Bounds on the spin states of a ligand-bridged chain of ions of spin 1/2, 3/2 and 1/2

The cluster has seven orbitals and nine electrons, with model parameters in eV:
- ions A and C: orbital d₁ at ε = 1; U = 4
- ligands L and M: orbital p at ε = 0; no interaction
- ion B: orbitals d₁, d₂ and d₃ at ε = −4.6; U = 4, J = 0.6
Each atom has Σ εᵢnᵢ + U Σ nᵢ↑nᵢ↓, plus Kanamori's (U − 5J/2)nᵢnⱼ − 2J Sᵢ·Sⱼ + J(c†ᵢ↑c†ᵢ↓cⱼ↓cⱼ↑ + h.c.) for each pair of its orbitals. The hopping −t Σσ (c†ᵢσ cⱼσ + h.c.) has t = 1 for A(d₁)–L(p), B(d₁)–L(p), B(d₁)–M(p) and C(d₁)–M(p).

E(S) is this finite model's lowest energy with total spin S, measured from −5.2 eV, the rounded minimum without hopping. Which spin is lowest, and how much of the Hilbert space does a proof need?

Bounds are rounded outwards (lower ones down, upper ones up, after a tiny safety margin that can shift even round values). Differences and percentages come from the printed numbers.

Write n(s) for an atom with n electrons and spin s. The atomic multiplets used below are
- A and C: 0(0) at 0; 1(1/2) at 1; 2(0) at 6
- L and M: 0 for any filling
- B: 2(1) at −7; 3(3/2) at −7.2; 3(1/2) at −5.4; 4(1) at −2.2; 4(0) at −1

Sort the states of spin S into classes by the multiplet on each atom, merging classes that differ by a symmetry of the bond pattern. If a state's parts have lengths xₖ, then ⟨H⟩ ≥ Σ fₖxₖ² − 2Σ τₖₗxₖxₗ, where fₖ is class k's atomic energy and τₖₗ, for l < k, is the norm of the hopping between two classes. So this comparison matrix's lowest eigenvalue bounds E(S) from below. H also conserves the parity of the electron count in each of {A(d₁), L(p), B(d₁), M(p), C(d₁)}, B(d₂) and B(d₃), so each parity sector can have its own matrix, and E(S) is at least the least of their bounds. Numerically a lowest state lies in (odd, odd, odd) for S = 1/2, 3/2 and 5/2. There the matrix has 30 classes for S = 1/2, 22 classes for S = 3/2 and six classes for S = 5/2, of which the table lists the main ones.

class | A L B M C | f | τ to earlier rows, S = 1/2 | τ to earlier rows, S = 3/2 | τ to earlier rows, S = 5/2 | x² at the bound, S = 1/2 | true weight
1 | 1(1/2) 2(0) 3(3/2) 2(0) 1(1/2) | 0 | – | – | – | 0.747 | 0.845
2 | 1(1/2) 2(0) 3(1/2) 2(0) 1(1/2) | 1.8 | – | – | no such state | 0.052 | 0.0001
3 | 1(1/2) 2(0) 4(1) 2(0) 0(0) | 4 | – | – | no such state | 0.009 | 0.005
4 | 1(1/2) 2(0) 4(1) 1(1/2) 1(1/2) | 5 | 1.41 to 1, 1.41 to 2, 1.41 to 3 | 1.41 to 1, 1.41 to 2, 1.41 to 3 | 1.41 to 1 | 0.098 | 0.067
5 | 2(0) 1(1/2) 3(3/2) 2(0) 1(1/2) | 5 | 1.41 to 1 | 1.41 to 1 | 1.41 to 1 | 0.065 | 0.071
6 | 2(0) 2(0) 3(3/2) 1(1/2) 1(1/2) | 5 | – | – | – | 0.0007 | 0.0002
7 | 2(0) 2(0) 2(1) 2(0) 1(1/2) | 5.2 | 1.15 to 5, 1.15 to 6 | 1.15 to 5, 1.15 to 6 | no such state | 0.005 | 0.004
8 | 1(1/2) 2(0) 4(0) 1(1/2) 1(1/2) | 6.2 | 1.41 to 2 | 1.41 to 2 | no such state | 0.003 | <10⁻⁵
9 | 2(0) 1(1/2) 3(1/2) 2(0) 1(1/2) | 6.8 | 1.41 to 2, 0.816 to 7 | 1.41 to 2, 0.816 to 7 | no such state | 0.006 | 0.0002
10 | 2(0) 2(0) 3(1/2) 1(1/2) 1(1/2) | 6.8 | 0.816 to 7 | 0.816 to 7 | no such state | 0.0006 | 0.0002
11 | 2(0) 1(1/2) 4(1) 2(0) 0(0) | 9 | 1.00 to 3 | 1.00 to 3 | no such state | 0.0004 | 0.0002
12 | 2(0) 0(0) 4(1) 2(0) 1(1/2) | 10 | 1.41 to 4, 1.15 to 5, 0.816 to 9 | 1.41 to 4, 1.15 to 5, 0.816 to 9 | no such state | 0.005 | 0.003
13 | 2(0) 1(1/2) 3(3/2) 1(1/2) 2(0) | 10 | 1.41 to 5 | 1.41 to 5 | 1.41 to 5 | 0.001 | 0.001
14 | 2(0) 1(1/2) 4(1) 1(1/2) 1(1/2) | 10 | 1.00 to 4, 1.00 to 5, 1.00 to 6, 1.00 to 9, 1.00 to 10, 1.41 to 11 | 1.00 to 4, 1.00 to 5, 1.00 to 6, 1.00 to 9, 1.00 to 10, 1.41 to 11 | 1.00 to 4, 1.00 to 5, 1.00 to 6 | 0.005 | 0.003
the rest | … | … | … | … | … | 0.002 | 0.0003

With their entries unrounded, the whole matrices' lowest eigenvalues are at least −0.928, −0.922 and −0.734. Next, keep all states below a cut in f. Alone they give an upper bound. Keeping their coupling to the rest, whose own block is replaced by floors from its comparison matrix, gives a lower bound. For S = 1/2 the cuts keep 1, 11, 71, 191 and 407 of 490 states. The last row is a verified diagonalization, and the others took 1.4 s in all.

method | E(1/2) | E(3/2) | E(5/2)
classes by charge alone | ≥ −1.243 | ≥ −1.236 | ≥ −0.744
classes by multiplet | ≥ −1.077 | ≥ −1.048 | ≥ −0.744
classes by multiplet and parity | ≥ −0.928 | ≥ −0.922 | ≥ −0.734
cut at 1 eV | [−0.928, 0.001] | [−0.922, 0.001] | [−0.734, 0.001]
cut at 3 eV | [−0.928, 0.001] | [−0.922, 0.001] | [−0.734, 0.001]
cut at 6 eV | [−0.926, −0.731] | [−0.825, −0.720] | [−0.734, −0.701]
cut at 10 eV | [−0.828, −0.732] | [−0.795, −0.720] | [−0.734, −0.701]
cut at 16 eV | [−0.808, −0.807] | [−0.782, −0.781] | [−0.734, −0.733]
all states | [−0.8072, −0.8071] | [−0.7812, −0.7811] | [−0.7340, −0.7339]

For S = 1/2 the multiplet bound in the sector shown misses the last row's upper end by 0.1209 eV, or 15% of |E(1/2)|, which measures the gain from hopping. Making the true state's couplings between classes all negative changes nothing, so the slack comes from its parts not attaining the norms and floors. The ground state is a doublet, and the quartet is 25.9 to 26.1 meV higher. Given its upper bound, the rows down to the cut at 10 eV already exclude the other spins shown.

With every hopping scaled, the bound by multiplet and parity and a numerical eigenvector give these brackets.

factor | E(1/2) | E(3/2) | E(5/2) | width/|E(1/2)|
0.25 | [−0.05049, −0.05003] | [−0.05049, −0.04990] | [−0.04970, −0.04969] | 0.92%
0.5 | [−0.2079, −0.2005] | [−0.2079, −0.1985] | [−0.19527, −0.19526] | 3.7%
1.5 | [−2.332, −1.820] | [−2.256, −1.731] | [−1.52103, −1.52102] | 28%
2 | [−4.305, −3.200] | [−4.050, −3.053] | [−2.47357, −2.47356] | 35%